Density-matrix conditions for a C₁₂H₁₀ hydrocarbon with one square and one pentagon in the Hubbard model

The molecule is C₁₂H₁₀, with the SMILES C=C1C(=C)C(=C2C=CC=C2)C1=C. Its 12 carbons, numbered in that order, have one π orbital each, and the 13 bonds are 1–2–3–4, 5–6–7–8–9–10, 11–12, 2–11, 3–5, 5–11 and 6–10. The Hamiltonian is H = −t Σ hᵢⱼ + U Σ nᵢ↑nᵢ↓, where hᵢⱼ = Σσ (c†ᵢσ cⱼσ + h.c.) hops along a bond. Here t = 1 and U = 2, so energies are in units of t.

We bound E₀, the lowest energy of this finite lattice model with 12 π electrons and any spin, by minimizing ⟨H⟩ under conditions that every two-electron density matrix obeys. The dual solutions are verified in interval arithmetic.

Bounds are rounded outwards (lower ones down, upper ones up, after a tiny safety margin that can shift even round values). Gaps, gains and their percentages come from the printed numbers.

The Hückel levels are −2.490, −1.985, −1 (twice), −0.618, −0.550, 0.120, 0.729, 1, 1.618, 1.707 and 2.469, so 12 free electrons close a shell below a gap of 0.670. The best determinant found, which breaks spin symmetry with |n↑ − n↓| up to 0.47, gives E₀ ≤ −9.260 and a Lanczos vector of spin 0 over 853,776 determinants gives E₀ ≤ −10.171, a correlation energy of 0.911.

Averaged over spin rotations and the four permutations of the atoms that preserve H, the one- and two-electron density matrices have 1974 distinct entries, which fix ⟨H⟩ and are tied by ⟨Σnᵢ⟩ = 12 and ⟨c†c(Σnᵢ − 12)⟩ = 0. Condition D asks for ⟨A†A⟩ ≥ 0 for every combination A of products cc, which gives blocks of 78 singlet and 66 triplet pairs. Alone, it lets all 66 electron pairs take the ground state of two electrons with the one-body terms divided by 11. That energy is at least −0.4148 for a singlet and −0.4069 for a triplet, so E₀ ≥ 66×(−0.4148) = −27.3768. This puts 9.91 electrons in one orbital.

Q does the same for c†c†, and G for c†c less a constant, with 144 charge and 144 spin operators. T1 and T2 ask for ⟨A†A + AA†⟩ ≥ 0 with A made of ccc or of c†cc, in which three-electron terms cancel. Here their terms lie on at most two atoms or on one of the 19 connected triples. Symmetry splits the blocks further.

conditions | largest block | seconds | E₀ ≥ | gap/correlation energy
DQ | 42 | 6.0 | −12.055 | 207%
DG | 72 | 13 | −10.419 | 27%
DQG | 72 | 15 | −10.376 | 23%
DQG + T1 | 83 | 18 | −10.326 | 17%
DQG + T2 terms within a bond | 72 | 15 | −10.376 | 23%
DQG + T2 terms on any two atoms | 200 | 24 | −10.319 | 16%
DQG + T1 + T2 | 257 | 39 | −10.257 | 9.4%

The optima found violate the missing conditions by these lowest eigenvalues, for A with a unit vector of coefficients over distinct products of spin orbitals.

optimum | Q (singlet, triplet) | G (charge, spin) | T1 (spin ½, 3/2) | T2 (spin ½, 3/2)
D | −4.8, −4.8 | −20, −50 | −3.8, −2.9 | −25, −24
DQ | imposed | −0.46, −0.46 | −0.082, −0.037 | −0.49, −0.39
DG | −0.071, −0.0069 | imposed | −0.027, −0.00087 | −0.034, −0.0098
DQG | imposed | imposed | −0.0073, −0.0065 | −0.020, −0.011
DQG + T1 | imposed | imposed | imposed | −0.019, −0.0083

A most violated T2 operator at the DQG optimum has 0.1%, 94.5% and 5.4% of its weight on one, two and three atoms. Of the 0.119 that T1 and T2 gain together, T1 alone brings 42% and T2 within bonds 0%. Taking one block out of DQG lowers its unrounded bound by 0.213 for G's spin block, 0.070 for G's charge block, 0.041 for D's singlets, 0.037 for Q's singlets and 0.002 for D's triplets, and by under 0.001 for Q's triplets. Some of the uncertified optimal moments compare with the symmetry-averaged trial state's as follows.

moment | DQ | DQG | all five | trial state
⟨n₁⟩ | 0.993 | 0.984 | 0.987 | 0.990
⟨n₂⟩ | 0.994 | 0.994 | 0.994 | 0.996
⟨n₃⟩ | 0.981 | 0.978 | 0.979 | 0.980
⟨n₄⟩ | 0.961 | 0.954 | 0.952 | 0.953
⟨n₅⟩ | 0.921 | 0.902 | 0.901 | 0.890
⟨n₁↑n₁↓⟩ | 0.074 | 0.127 | 0.134 | 0.138
⟨n₂↑n₂↓⟩ | 0.077 | 0.162 | 0.168 | 0.173
⟨n₃↑n₃↓⟩ | 0.074 | 0.156 | 0.165 | 0.171
⟨n₄↑n₄↓⟩ | 0.062 | 0.110 | 0.115 | 0.122
⟨n₅↑n₅↓⟩ | 0.054 | 0.121 | 0.132 | 0.140
⟨h₁₂⟩ | 1.632 | 1.536 | 1.556 | 1.580
⟨h₂₃⟩ | 0.603 | 0.688 | 0.674 | 0.658
⟨h₃₄⟩ | 1.573 | 1.471 | 1.497 | 1.532
⟨h₃₅⟩ | 0.706 | 0.783 | 0.775 | 0.750
⟨h₅₆⟩ | 1.290 | 1.188 | 1.230 | 1.291
⟨S₁·S₂⟩ | −0.958 | −0.405 | −0.407 | −0.412
⟨S₂·S₃⟩ | −0.149 | −0.083 | −0.071 | −0.065
⟨S₃·S₄⟩ | −0.896 | −0.377 | −0.378 | −0.384
⟨S₃·S₅⟩ | −0.193 | −0.099 | −0.093 | −0.079
natural occupation 5 | 1.922 | 1.839 | 1.858 | 1.905
natural occupation 6 | 1.920 | 1.803 | 1.815 | 1.852
natural occupation 7 | 0.082 | 0.262 | 0.231 | 0.162
natural occupation 8 | 0.077 | 0.120 | 0.117 | 0.099

As U varies, the first three rungs give these lower bounds.

U | best determinant | trial spin | E₀ ≤ | DQ | DG | DQG | last gap/correlation energy
−4 | −29.581 | 0 | −31.125 | −264.001 | −31.719 | −31.644 | 34%
1 | −12.249 | 0 | −12.482 | −13.264 | −12.543 | −12.533 | 22%
2 | −9.260 | 0 | −10.171 | −12.055 | −10.419 | −10.376 | 23%
4 | −5.534 | 0 | −6.969 | −10.486 | −7.636 | −7.554 | 41%
8 | −2.935 | 0 | −3.998 | −8.646 | −4.863 | −4.794 | 75%
16 | −1.490 | 0 | −2.088 | −6.651 | −2.758 | −2.723 | 106%